The order of the low levels of BeLiHe⁷⁺ (line, R = 0.8 bohr)

Two electrons move in the continuum around fixed nuclei: Be, Li and He lie on a line in that order, with spacing R, where R = 0.8. In atomic units Ĥ = h₁ + h₂ + 1/r₁₂, with h = −∇²/2 − 4/r_Be − 3/r_Li − 2/r_He. Energies omit the nuclear repulsion, 6/0.8 + 12/0.8 + 8/1.6 = 27.5. The point group is C∞v, of whose rotations about the z axis only multiples of 45° are used to sort the states. Levels are numbered 1¹Σ⁺, 2¹Σ⁺, … in each sector. How much of their order can be proved?

Bounds are rounded outwards (lower ones down, upper ones up). Gaps come from the printed numbers.

The states of h below −1.8 are counted by the eigenvalues above 1 of its Birman–Schwinger kernel. Expanding that in 1950 Sturmians, with a bound on the rest, shows that eigenvalue number 32 is at most 0.977, so there are only 31: 11×σ + 6×π + 3×δ + φ. Gaussian orbitals |i⟩ approximate those, and 4×σ + 2×π more allow for correlation. Bounds on their residuals prove h ≥ Σ eᵢ|i⟩⟨i| − 1.8(1 − P), where P projects on all 39. These are the main ones used below, with their radius about the centre of charge, their mean inverse distance from each kind of centre (which shows where they sit) and their e:

orbital | √⟨r²⟩ | ⟨1/r_Be⟩ | ⟨1/r_Li⟩ | ⟨1/r_He⟩ | e
1σ | 0.634 | 3.33 | 1.89 | 0.78 | −13.564
2σ | 0.671 | 1.99 | 2.67 | 1.30 | −10.604
3σ | 1.10 | 0.93 | 1.48 | 2.24 | −6.746
1π | 0.974 | 1.18 | 1.25 | 0.80 | −6.349
4σ | 1.4 | 1.13 | 0.90 | 0.67 | −5.074
2π | 1.3 | 0.91 | 0.91 | 0.88 | −4.389
5σ | 1.6 | 0.99 | 0.96 | 0.65 | −4.308

Without repulsion a configuration has its bare energy, the sum of its e. A state with an electron outside P is only known to lie above −13.564 − 1.8 = −15.364, a ceiling on every bound from these orbitals. Bazley's projection restores part of the repulsion: by Cauchy–Schwarz, 1/r₁₂ is at least the operator that is (Q r₁₂ Q)⁻¹ on a set Q of configurations and 0 elsewhere, so that replacement lowers every level. Here Q holds all 1521 products, and the true Ĥ in the same space gives upper bounds (22 s). Each gap is relative to the level's distance below the one-electron ion at −13.561.

level | leading configuration (uncertified) | its bare energy | lower | upper | gap
1¹Σ⁺ | (1σ)² 96% | −13.564 − 13.564 = −27.128 | −25.290 | −25.164 | 1.1%
1³Σ⁺ | 1σ 2σ over 99% | −13.564 − 10.604 = −24.168 | −23.081 | −23.056 | 0.26%
2¹Σ⁺ | 1σ 2σ 94% | −13.564 − 10.604 = −24.168 | −22.360 | −22.179 | 2.1%
3¹Σ⁺ | (2σ)² 93% | −10.604 − 10.604 = −21.208 | −19.700 | −19.565 | 2.2%
2³Σ⁺ | 1σ 3σ 99% | −13.564 − 6.746 = −20.310 | −19.471 | −19.439 | 0.54%
4¹Σ⁺ | 1σ 3σ 92% | −13.564 − 6.746 = −20.310 | −19.303 | −19.211 | 1.6%
1³Π | 1σ 1π 98% | −13.564 − 6.349 = −19.913 | −18.896 | −18.869 | 0.51%
1¹Π | 1σ 1π 97% | −13.564 − 6.349 = −19.913 | −18.765 | −18.699 | 1.3%
3³Σ⁺ | 1σ 4σ 98% | −13.564 − 5.074 = −18.638 | −17.805 | −17.783 | 0.52%
5¹Σ⁺ | 1σ 4σ 95% | −13.564 − 5.074 = −18.638 | −17.718 | −17.658 | 1.5%
2³Π | 1σ 2π 97% | −13.564 − 4.389 = −17.953 | −17.163 | −17.129 | 0.95%
2¹Π | 1σ 2π 94% | −13.564 − 4.389 = −17.953 | −17.135 | −17.084 | 1.4%
4³Σ⁺ | 1σ 5σ 96% | −13.564 − 4.308 = −17.872 | −17.086 | −17.059 | 0.77%

The same calculation puts every other level at −17.039 or above, so exactly 5·1 + 2·2 + 4·3 + 2·6 = 33 states lie lower, counting each level's spin and spatial degeneracy. The proved order is 1¹Σ⁺ < 1³Σ⁺ < 2¹Σ⁺ < 3¹Σ⁺ < 2³Σ⁺ < 4¹Σ⁺ < 1³Π < 1¹Π < 3³Σ⁺ < 5¹Σ⁺ < {2³Π, 2¹Π, 4³Σ⁺}, with chains of overlapping enclosures in braces. Within braces, 2³Π lies below 4³Σ⁺.

Separate Temple–Lehmann bounds with correlated Gaussians narrow 1¹Σ⁺ to [−25.172125, −25.172010], 1³Σ⁺ to [−23.057866, −23.057750], 2¹Σ⁺ to [−22.1939, −22.1922], 3¹Σ⁺ to [−19.5821, −19.5754], 4¹Σ⁺ to [−19.2293, −19.2198] and 1³Π to [−18.87312, −18.87187].

Where one configuration makes up at least half of both a triplet and a singlet of the same symmetry, the best of these enclosures test Hund's rule. The means are those of the pure configuration in each spin:

configuration | levels | ⟨r₁₂⟩ | ⟨1/r₁₂⟩ | singlet − triplet | lower level
1σ 2σ | 1³Σ⁺, 2¹Σ⁺ | 1.01, 0.699 | 1.12, 2.08 | [0.863850, 0.865666] | triplet
1σ 3σ | 2³Σ⁺, 4¹Σ⁺ | 1.37, 1.34 | 0.875, 1.08 | [0.2097, 0.2512] | triplet
1σ 1π | 1³Π, 1¹Π | 1.09, 0.989 | 1.08, 1.30 | [0.10687, 0.17412] | triplet
1σ 4σ | 3³Σ⁺, 5¹Σ⁺ | 1.32, 1.30 | 0.877, 1.03 | [0.065, 0.147] | triplet
1σ 2π | 2³Π, 2¹Π | 1.41, 1.40 | 0.853, 0.927 | [−0.006, 0.079] | undecided